Rydberg blockade on an icosahedron, at detuning Δ = −1

Among 12 atoms, the blockaded pairs are the path 1–2–…–12, 1–3, 1–6, 1–10, 1–12, 2–4, 2–9, 2–10, 3–5, 3–6, 4–8, 4–9, 5–7, 5–8, 6–12, 7–11, 7–12, 8–11, 9–11, 10–12. No such pair may be doubly excited. In units of half the Rabi frequency, H = −Σ σˣᵢ − Δk on the allowed configurations, where k counts excited atoms and Δ = −1. Bound the lowest energy E₀.

Bounds, including those on Hψ/ψ, ⟨k⟩ and the cliques' levels, are rounded outwards (lower ones down, upper ones up). Widths come from the printed bounds.

Keeping the blockade only inside the cliques {1,3,6}, {2,9,10}, {4,5,8}, {7,11,12} enlarges the space, which can only lower the energy. Each clique is then a superatom whose drive grows as √size, with lowest level −(−1 + √(1 + 4×3))/2 > −1.303, so E₀ ≥ −4×1.303 = −5.212.

Off-diagonal elements are ≤ 0, so E₀ ≥ min Hψ/ψ for any ψ > 0 (Barta). The N(k) configurations with k excitations leave at most F(k) atoms free to be excited. Take ψ = 0.39ᵏ. Then Hψ/ψ (last column) is lowest for an excited set that leaves the most free:
k | N | such a set | its free atoms | F | −k/0.39 + k − 0.39F ≥
0 | 1 | {} | {1…12} | 12 | −4.68
1 | 12 | {1} | {4,5,7,8,9,11} | 6 | −3.91
2 | 36 | {1,4} | {7,11} | 2 | −3.91
3 | 20 | {1,4,7} | {} | 0 | −4.7
So this ψ gives E₀ ≥ −4.70. From above, ψ = 0.35ᵏ weights the rows by N×0.1225ᵏ ≈ 1, 1.47, 0.540, 0.0368. The unrounded weights give ⟨k⟩ ≥ 0.873, so E₀ ≤ −(−1 + 2/0.35)⟨k⟩ ≤ −4.11.

Now let ψ be any function of k. Barta gives E₀ ≥ −4.16 if every ratio r(k) = ψ(k+1)/ψ(k) has F(k)r(k) ≤ 4.16 + k − k/r(k−1). Rounding each down:
  r(0) = 4.16/12 → 0.346
  r(1) = (4.16 + 1 − 1/0.346)/6 → 0.378
  r(2) = (4.16 + 2 − 2/0.378)/2 → 0.434
and finally 4.16 + 3 − 3/0.434 ≈ 0.25 ≥ 0. This is a tridiagonal eigenproblem with squared off-diagonals (k+1)F(k) = 12, 12, 6. Rayleigh's upper bound replaces F(k) by its mean (k+1)N(k+1)/N(k), giving 12, 2²×36/12 ≈ 12.0, 3²×20/36 ≈ 5.00.

Barta's and Rayleigh's bounds, each optimized separately, with parameters counted after symmetry and widths relative to the 4.12663 that driving provably gains:
  ψ(k), from the two tridiagonal eigenvalues (3 parameters): [−4.1506, −4.1235], 0.66%
  × a factor per free atom (4 parameters): [−4.12664, −4.12663], <0.001%
  eigenvector (all 69 configurations): [−4.12664, −4.12663]

Eigenvectors also give E₀ ≥ −3.9093 at Δ = −1.25 and −4.3614 at −0.75. By concavity in Δ, the ground state's ⟨k⟩ lies between 4(4.12663 − 3.9093) = 0.86932 and 4(4.3614 − 4.12663) = 0.93908.